A lower bound worked in full for 3-cyanocyclopropene (C₄H₃N) with C1–C2 at 1.4 Å, (4e, 4o)

The model geometry is Cs, with these bond lengths in Å: C1–C2 1.29; C1–C3, C2–C3 1.51; C3–C4 1.42; C4–N 1.15; C1–H1, C2–H2 1.06; C3–H3 1.09. Angles: C3–C4–N 180°, C4–C3–C1 119°, H3–C3–C1 120°, H1–C1–C3 143°. Dihedrals: C2–C3–C1–H1 180°, C4–C3–C1–C2 about −105°, H3–C3–C1–C2 about 106°. From there C1–C2 is set to 1.4 Å, with the other exactly given coordinates fixed. H is the Coulomb Hamiltonian of 4 electrons in the 4 natural orbitals of a ¹A′ CASSCF/6-31G solution, with 15 inner orbitals (11 a′, 4 a″) kept full.

Orbitals (Cs labels; main atomic weights):
1 (a′): σ(C1–C2); C1/C2 2p 81%, C1/C2 2s 17%
2 (a′): mixed; C1/C2 2p 97%
3 (a″): mixed; C1/C2 2p 100%
4 (a″): σ*(C1–C2); C1/C2 2p 60%, C1/C2 2s 34%

With E_pq = Σ_σ a†_pσ a_qσ, and leaving out the constant energy of the nuclei and inner orbitals, H = Σ h_pq E_pq + ½ Σ (pq|rs)(E_pq E_rs − δ_qr E_ps). The integrals below, rounded to whole millihartrees (mEh), define this finite model, whose lower bounds say nothing about the continuum. Those not related to them by permutation symmetry are zero.
h₁₁ = −2205, h₂₂ = −1748, h₃₃ = −1551, h₄₄ = −1421, h₃₄ = −1
(11|11) = 639, (22|22) = 446, (33|33) = 505, (44|44) = 636, (11|22) = 472, (11|33) = 485, (11|44) = 616, (22|33) = 465, (22|44) = 478, (33|44) = 509
(12|12) = 41, (13|13) = 18, (14|14) = 156, (23|23) = 151, (24|24) = 26, (34|34) = 39
(12|34) = −36, (13|24) = −21, (14|23) = −117

Enclose its lowest singlet energy E by a trial state and a certificate short enough to check.

Energy bounds are rounded outwards (lower ones down, upper ones up), and floors on eigenvalues and the certificate's constant are rounded down. Gaps come from the printed energies.

The determinant Φ with occupations |2200⟩ has E₀ = 2h₁₁ + 2h₂₂ + (11|11) + (22|22) + 4(11|22) − 2(12|12) = −5015. These orthogonal functions have its spin:
E₃₂²Φ/2, with coupling to Φ (23|23) = 151, lies −2h₂₂ + 2h₃₃ − (22|22) + (33|33) − 4(11|22) + 4(11|33) + 2(12|12) − 2(13|13) = 551 above it
E₃₂E₄₁Φ, with squared norm 4 and coupling to Φ −2(13|24) + 4(14|23) = −426
E₄₁²Φ/2, with coupling to Φ (14|14) = 156
E₃₁²E₄₂²Φ/4, with coupling to Φ 0
On Φ and these, H − E₀ has the lower triangle [0; 151, 551; −426, −396, 5440; 156, 0, −396, 1619; 0, 156, −426, 151, 2170]. The coefficients 1, −0.22, 0.06, −0.08, 0.03 give E ≤ −5015 − 74.0146/1.0701 ≤ −5084.16. Full CI, which is numerically exact, gives E ≤ −5087.615, so the correlation energy E₀ − E is 72.615 mEh.

On 4 electrons, H is a sum over pairs of K = (h + h′)/3 + v, where h and h′ act on the pair's two electrons and v is their repulsion. A singlet has on average 3 singlet and 3 triplet pairs. Each costs at least K's lowest eigenvalue for its spin (the D condition). The normalized pair 11 has 2×(−2205)/3 + 639 = −831.0, and 12 has (−2205 − 1748)/3 + 472 ± 41. Here are K's blocks, as rounded lower triangles, each with a floor on its eigenvalues that was proved by exact elimination.
Singlet 11, 12, 22, 33, 34, 44: [−831.0; 0, −804.7; 41.0, 0, −719.3; 18.0, 0, 151.0, −529.0; 0, −138.0, 0, −0.5, −442.7; 156.0, 0, 26.0, 39.0, −0.5, −311.3] ≥ −883.3
Singlet 13, 14, 23, 24: [−749.0; −0.3, −436.7; 0, −57.0, −483.7; −153.0, 0, −0.3, −552.3] ≥ −832.6
Triplet 12, 34: [−886.7; 96.0, −520.7] ≥ −910.4
Triplet 13, 14, 23, 24: [−785.0; −0.3, −748.7; 0, −15.0, −785.7; 81.0, 0, −0.3, −604.3] ≥ −816.0
So E ≥ −3×883.3 − 3×910.4 = −5381.1, a gap of 404% of the correlation energy.

Holes give the Q condition. The full shell has the Fock elements F₁₁ = −2205 + 639 + 2×472 − 41 + 2×485 − 18 + 2×616 − 156 = 1365, F₂₂ = −1748 + 446 + 2×472 − 41 + 2×465 − 151 + 2×478 − 26 = 1310, F₃₃ = −1551 + 505 + 2×485 − 18 + 2×465 − 151 + 2×509 − 39 = 1664, F₄₄ = −1421 + 636 + 2×616 − 156 + 2×478 − 26 + 2×509 − 39 = 2200 and F₃₄ = −1, and the energy tr(h + F) = −386. Its 4 holes have −F for h and the same repulsion, and form 3 singlet and 3 triplet pairs.
Singlet 11, 12, 22, 33, 34, 44: [−271.0; 0, −378.7; 41.0, 0, −427.3; 18.0, 0, 151.0, −604.3; 0, −138.0, 0, 0.5, −740.0; 156.0, 0, 26.0, 39.0, 0.5, −830.7] ≥ −875.4
Singlet 13, 14, 23, 24: [−506.7; 0.3, −416.3; 0, −57.0, −375.3; −153.0, 0, 0.3, −666.0] ≥ −758.9
Triplet 12, 34: [−460.7; 96.0, −818.0] ≥ −842.2
Triplet 13, 14, 23, 24: [−542.7; 0.3, −728.3; 0, −15.0, −677.3; 81.0, 0, 0.3, −718.0] ≥ −749.7
So E ≥ −386 − 3×875.4 − 3×842.2 = −5538.8, a gap of 621%.

Subtracting squares first does better. Let γ_pq = ⟨E_pq⟩ and Γ_pq,rs = Σ_στ ⟨a†_pσ a†_qτ a_sτ a_rσ⟩ = Γ_qp,sr = Γ_rs,pq in a real state, so that ⟨H⟩ = Σ h_pq γ_pq + ½ Σ (pr|qs) Γ_pq,rs. ‖B‖² is ⟨B†B⟩ summed over any spin components, P†_pq = a†_p↑a†_q↓ + a†_q↑a†_p↓ (one term if p = q), T†_pq creates a normalized triplet pair, and σ_pq = a†_p σ a_q with Pauli's matrices.
s₁ = ‖E₁₄ − 0.45E₂₃ − 0.22E₃₂ + 0.13E₄₁‖² = 0.0169γ₁₁ + 0.0484γ₂₂ + 0.2025γ₃₃ + γ₄₄ + 1.0169Γ₁₄,₄₁ + 0.2509Γ₂₃,₃₂ + 0.26Γ₁₁,₄₄ − 0.557Γ₁₂,₄₃ − 0.9572Γ₁₃,₄₂ + 0.198Γ₂₂,₃₃
s₂ = ‖T†₁₄‖² = 3 − 1.5γ₁₁ − 1.5γ₄₄ + 0.5Γ₁₄,₁₄ − 0.5Γ₁₄,₄₁
s₃ = ‖P†₁₁ + 0.29P†₂₂ + 0.09P†₄₄ + 0.08P†₃₃‖² = 1.0986 − γ₁₁ − 0.0841γ₂₂ − 0.0064γ₃₃ − 0.0081γ₄₄ + 0.5Γ₁₁,₁₁ + 0.04205Γ₂₂,₂₂ + 0.0032Γ₃₃,₃₃ + 0.00405Γ₄₄,₄₄ + 0.29Γ₁₁,₂₂ + 0.08Γ₁₁,₃₃ + 0.09Γ₁₁,₄₄ + 0.0232Γ₂₂,₃₃ + 0.0261Γ₂₂,₄₄ + 0.0072Γ₃₃,₄₄
s₄ = ‖E₃₄ − 0.6E₂₁ − 0.18E₁₂ + 0.08E₄₃‖² = 0.36γ₁₁ + 0.0324γ₂₂ + 0.0064γ₃₃ + γ₄₄ + 0.3924Γ₁₂,₂₁ + 1.0064Γ₃₄,₄₃ + 0.216Γ₁₁,₂₂ − 1.2288Γ₁₃,₂₄ − 0.456Γ₁₄,₂₃ + 0.16Γ₃₃,₄₄
s₅ = ‖σ₁₄ − 0.38σ₂₃ + 0.15σ₃₂ − 0.11σ₄₁‖² = 0.0363γ₁₁ + 0.0675γ₂₂ + 0.4332γ₃₃ + 3γ₄₄ − 2.0242Γ₁₄,₁₄ − 1.0121Γ₁₄,₄₁ − 0.3338Γ₂₃,₂₃ − 0.1669Γ₂₃,₃₂ + 0.66Γ₁₁,₄₄ − 0.7672Γ₁₂,₃₄ − 0.3836Γ₁₂,₄₃ + 1.586Γ₁₃,₂₄ + 0.793Γ₁₃,₄₂ + 0.342Γ₂₂,₃₃
s₆ = ‖E₂₃ + 0.49E₁₄ + 0.16E₃₂ − 0.07E₄₁‖² = 0.0049γ₁₁ + 0.0256γ₂₂ + γ₃₃ + 0.2401γ₄₄ + 0.245Γ₁₄,₄₁ + 1.0256Γ₂₃,₃₂ − 0.0686Γ₁₁,₄₄ + 0.0168Γ₁₂,₄₃ + 0.9576Γ₁₃,₄₂ + 0.32Γ₂₂,₃₃
s₇ = ‖E₁₂ − 0.62E₄₃ + 0.16E₃₄ − 0.12E₂₁‖² = 0.0144γ₁₁ + γ₂₂ + 0.3844γ₃₃ + 0.0256γ₄₄ + 1.0144Γ₁₂,₂₁ + 0.41Γ₃₄,₄₃ − 0.24Γ₁₁,₂₂ − 1.2784Γ₁₃,₂₄ + 0.4688Γ₁₄,₂₃ − 0.1984Γ₃₃,₄₄
s₈ = ‖E₂₄ − 0.94E₁₃ + 0.06E₄₂‖² = 0.0036γ₂₂ + 0.8836γ₃₃ + γ₄₄ + 0.8836Γ₁₃,₃₁ + 1.0036Γ₂₄,₄₂ − 0.1128Γ₁₂,₃₄ − 1.88Γ₁₄,₃₂ + 0.12Γ₂₂,₄₄
s₉ = ‖P†₂₂ − 0.31P†₁₁ + 0.22P†₃₃ − 0.01P†₄₄‖² = 1.1446 − 0.0961γ₁₁ − γ₂₂ − 0.0484γ₃₃ − 0.0001γ₄₄ + 0.04805Γ₁₁,₁₁ + 0.5Γ₂₂,₂₂ + 0.0242Γ₃₃,₃₃ + 0.00005Γ₄₄,₄₄ − 0.31Γ₁₁,₂₂ − 0.0682Γ₁₁,₃₃ + 0.0031Γ₁₁,₄₄ + 0.22Γ₂₂,₃₃ − 0.01Γ₂₂,₄₄ − 0.0022Γ₃₃,₄₄

In ⟨H⟩ − 388.4s₁ − 115.6s₂ − 180s₃ − 44s₄ − 40s₅ − 110.5s₆ − 64s₇ − 67.4s₈ − 22s₉, these coefficients change:
constant: −3×115.6 − 1.0986×180 − 1.1446×22 ≥ −569.73
γ₁₁: −2205 − 0.0169×388.4 + 1.5×115.6 + 180 − 0.36×44 − 0.0363×40 − 0.0049×110.5 − 0.0144×64 + 0.0961×22 ≈ −1874.8
γ₂₂: −1748 − 0.0484×388.4 + 0.0841×180 − 0.0324×44 − 0.0675×40 − 0.0256×110.5 − 64 − 0.0036×67.4 + 22 ≈ −1800.86
γ₃₃: −1551 − 0.2025×388.4 + 0.0064×180 − 0.0064×44 − 0.4332×40 − 110.5 − 0.3844×64 − 0.8836×67.4 + 0.0484×22 ≈ −1839.7
γ₄₄: −1421 − 388.4 + 1.5×115.6 + 0.0081×180 − 44 − 3×40 − 0.2401×110.5 − 0.0256×64 − 67.4 + 0.0001×22 ≈ −1894.11
Γ₁₁,₁₁: 319.5 − 0.5×180 − 0.04805×22 ≈ 228.44
Γ₁₂,₂₁: 41 − 0.3924×44 − 1.0144×64 ≈ −41.19
Γ₁₃,₃₁: 18 − 0.8836×67.4 ≈ −41.55
Γ₁₄,₁₄: 616 − 0.5×115.6 + 2.0242×40 ≈ 639.17
Γ₁₄,₄₁: 156 − 1.0169×388.4 + 0.5×115.6 + 1.0121×40 − 0.245×110.5 ≈ −167.75
Γ₂₂,₂₂: 223 − 0.04205×180 − 0.5×22 ≈ 204.43
Γ₂₃,₂₃: 465 + 0.3338×40 ≈ 478.35
Γ₂₃,₃₂: 151 − 0.2509×388.4 + 0.1669×40 − 1.0256×110.5 ≈ −53.1
Γ₂₄,₄₂: 26 − 1.0036×67.4 ≈ −41.64
Γ₃₃,₃₃: 252.5 − 0.0032×180 − 0.0242×22 ≈ 251.39
Γ₃₄,₄₃: 39 − 1.0064×44 − 0.41×64 ≈ −31.52
Γ₄₄,₄₄: 318 − 0.00405×180 − 0.00005×22 ≈ 317.27
Γ₁₁,₂₂: 41 − 0.29×180 − 0.216×44 + 0.24×64 + 0.31×22 ≈ 1.48
Γ₁₁,₃₃: 18 − 0.08×180 + 0.0682×22 ≈ 5.1
Γ₁₁,₄₄: 156 − 0.26×388.4 − 0.09×180 − 0.66×40 + 0.0686×110.5 − 0.0031×22 ≈ 19.93
Γ₁₂,₃₄: −42 + 0.7672×40 + 0.1128×67.4 ≈ −3.71
Γ₁₂,₄₃: −234 + 0.557×388.4 + 0.3836×40 − 0.0168×110.5 ≈ −4.17
Γ₁₃,₂₄: −72 + 1.2288×44 − 1.586×40 + 1.2784×64 ≈ 0.44
Γ₁₃,₄₂: −234 + 0.9572×388.4 − 0.793×40 − 0.9576×110.5 ≈ 0.24
Γ₁₄,₂₃: −72 + 0.456×44 − 0.4688×64 ≈ −81.94
Γ₁₄,₃₂: −42 + 1.88×67.4 ≈ 84.71
Γ₂₂,₃₃: 151 − 0.198×388.4 − 0.0232×180 − 0.342×40 − 0.32×110.5 − 0.22×22 ≈ 16.04
Γ₂₂,₄₄: 26 − 0.0261×180 − 0.12×67.4 + 0.01×22 ≈ 13.43
Γ₃₃,₄₄: 39 − 0.0072×180 − 0.16×44 + 0.1984×64 + 0.0022×22 = 43.41
Sharing each, unrounded, among its equal moments gives new integrals, and a new K.
Singlet 11, 12, 22, 33, 34, 44: [−792.98; 0, −794.41; 1.48, 0, −791.71; 5.10, 0, 16.04, −723.68; 0, −3.94, 0, −0.47, −767.12; 19.93, 0, 13.43, 43.41, −0.47, −628.20] ≥ −795.49
Singlet 13, 14, 23, 24: [−794.72; −0.33, −784.89; 0, 1.39, −788.27; 0.34, 0, −0.33, −795.30] ≥ −795.48
Triplet 12, 34: [−712.03; 0.23, −704.08] ≥ −712.05
Triplet 13, 14, 23, 24: [−711.61; −0.33, −449.38; 0, −83.33, −682.06; 0.10, 0, −0.33, −712.01] ≥ −712.07
So E ≥ −569.73 − 3×795.49 − 3×712.07 = −5092.41, a gap of 6.6%, and with the short trial state −5092.41 ≤ E ≤ −5084.16.

What each square buys, with the weights optimized afresh each time:
square | E ≥ with those up to it | E ≥ with all but it
s₁ | −5266.8 | −5261.5
s₂ | −5198.9 | −5177.3
s₃ | −5163.6 | −5154.8
s₄ | −5122.7 | −5102.2
s₅ | −5106.1 | −5105.1
s₆ | −5099.1 | −5101.5
s₇ | −5098.3 | −5097.5
s₈ | −5093.6 | −5098.1
s₉ | −5091.6 | −5093.6

A semidefinite program over all squares of aa, a†a† and a†a (DQG) certifies −5089.81 (a gap of 3.0%, in 0.02 s). Adding T1 and T2′, the sums of two squares of cubic operators whose three-electron terms cancel, gives −5087.742 (a gap of 0.17%, in 0.04 s).